The one-dimensional exponential model of [He–H–He]²⁺

Three electrons on a continuous line repel by w(r) = exp(−r/3), in atomic units. Fixed nuclei of charges 2, 1 and 2 at x = −2.25, 0.25 and 2.25 attract each with v(x) = −2 exp(−|x + 2.25|/3) − exp(−|x − 0.25|/3) − 2 exp(−|x − 2.25|/3). E is the lowest doublet, and E′ the second doublet. Nuclear repulsion is not included.

Bounds, including those on v and orbital energies, are rounded outwards (lower ones down, upper ones up). Gaps come from the printed numbers.

Cutting the line at ±9 with Neumann conditions can only lower E, and v ≥ −0.312 outside. With one, two or three electrons out there, their repulsion dropped and the rest bounded as below, the energy is at least −4.795 − 0.312 = −5.107, −2.681 − 2 × 0.312 = −3.305 or −3 × 0.312 = −0.936. So a lower bound for |x| < 9 holds on the whole line, up to −5.107.

At the nuclei, v(−2.25) = −2 − exp(−5/6) − 2 exp(−1.5) = −2.881, v(0.25) = −2 exp(−5/6) − 1 − 2 exp(−2/3) = −2.896 and v(2.25) = −2 exp(−1.5) − exp(−2/3) − 2 = −2.960. Inside the cuts, orbitals 1 to 5 have energies of at least −2.681, −2.404, −2.014, −1.534, −1.185. Dropping w gives E ≥ −2 × 2.681 − 2.404 = −7.766.

A preliminary trial state gives E ≤ −6.3. Bazley's inequality w ≥ P[P(w + c)⁻¹P]⁻¹P − c holds for any projection P and shift c > 0. If P keeps the orbital products with energy under the cutoff −6.3 + 3c, all others stay at or above −6.3, and a finite matrix gives the bound. Projected singly, the pairs in the orbitals (1,1,2), even or odd under exchange, would trade means for harmonic means:
pair | number | ⟨w⟩ | 1/⟨1/(w + 0.2)⟩ − 0.2
(1,1) even | 1 | 0.646 | 0.588
(1,2) odd | 1.5 | 0.539 − 0.132 ≈ 0.407 | 0.372
(1,2) even | 0.5 | 0.539 + 0.132 ≈ 0.671 | 0.616
First order is about −7.766 + 0.646 + 1.5 × 0.407 + 0.5 × 0.671 ≈ −6.174. The cutoff −5.7 keeps 30 doublets and gives −6.307. The best trial state's main configurations in the first eight orbitals have these uncertified weights.
orbitals | energy | in that matrix's lowest state | in the best trial state
(1,1,2) | −2 × 2.681 − 2.404 = −7.766 | 0.8357 | 0.8323
(1,2,3) | −2.681 − 2.404 − 2.014 = −7.099 | 0.1085 | 0.1092
(1,1,4) | −2 × 2.681 − 1.534 = −6.896 | 0.0321 | 0.0328
(1,1,3) | −2 × 2.681 − 2.014 = −7.376 | 0.0150 | 0.0150
(1,2,5) | −2.681 − 2.404 − 1.185 = −6.270 | 0.0019 | 0.0021
(1,3,4) | −2.681 − 2.014 − 1.534 = −6.229 | 0.0018 | 0.0020
(2,3,3) | −2.404 − 2 × 2.014 = −6.432 | 0.0015 | 0.0019
all others | – | 0.0035 | 0.0047

Rayleigh–Ritz with walls at ±9 gives upper bounds, and gaps are relative to w's effect, 1.46.
c | cutoff | Neumann states | lower | upper | gap | time
0.2 | −5.7 | 30 | −6.3067 | −6.3010 | 0.39% | 60 ms
0.5 | −4.8 | 81 | −6.3049 | −6.3033 | 0.11% | 70 ms
1 | −3.3 | 252 | −6.30419 | −6.30362 | 0.039% | 0.13 s
2 | −0.3 | 985 | −6.30390 | −6.30372 | 0.012% | 0.91 s
So −6.30390 ≤ E ≤ −6.30372. Removing electrons in turn (the least spin is lowest, by Lieb–Mattis) leaves [He–H–He]³⁺ in [−4.79482, −4.79481], costing 1.50890 to 1.50909, then [He–H–He]⁴⁺ in [−2.68021, −2.68020], costing 2.11460 to 2.11462.

The same method encloses the other state.
state | bound without w (inside the cuts) | main orbitals and weight | lower | upper | minus E
second doublet | −7.489 | (1,2,2), 79% | −6.12428 | −6.12411 | [0.17944, 0.17979]

Moving the three nuclei gives:
spacings | nuclear repulsion | that plus E | E′ − E
1.5, 1 | 2w(1) + 2w(1.5) + 4w(2.5) = 4.3845 | [−3.13007, −3.12975] | [0.43442, 0.43524]
2, 1.5 | 2w(1.5) + 2w(2) + 4w(3.5) = 3.4855 | [−3.39661, −3.39621] | [0.28182, 0.28261]
2.5, 2 | 2w(2) + 2w(2.5) + 4w(4.5) = 2.788551 | [−3.51535, −3.51516] | [0.17944, 0.17979]
3, 2.5 | 2w(2.5) + 2w(3) + 4w(5.5) = 2.2445 | [−3.56720, −3.56676] | [0.11779, 0.11868]
4, 3.5 | 2w(3.5) + 2w(4) + 4w(7.5) = 1.4783 | [−3.59893, −3.59862] | [0.05939, 0.05992]
The total falls at each step outwards.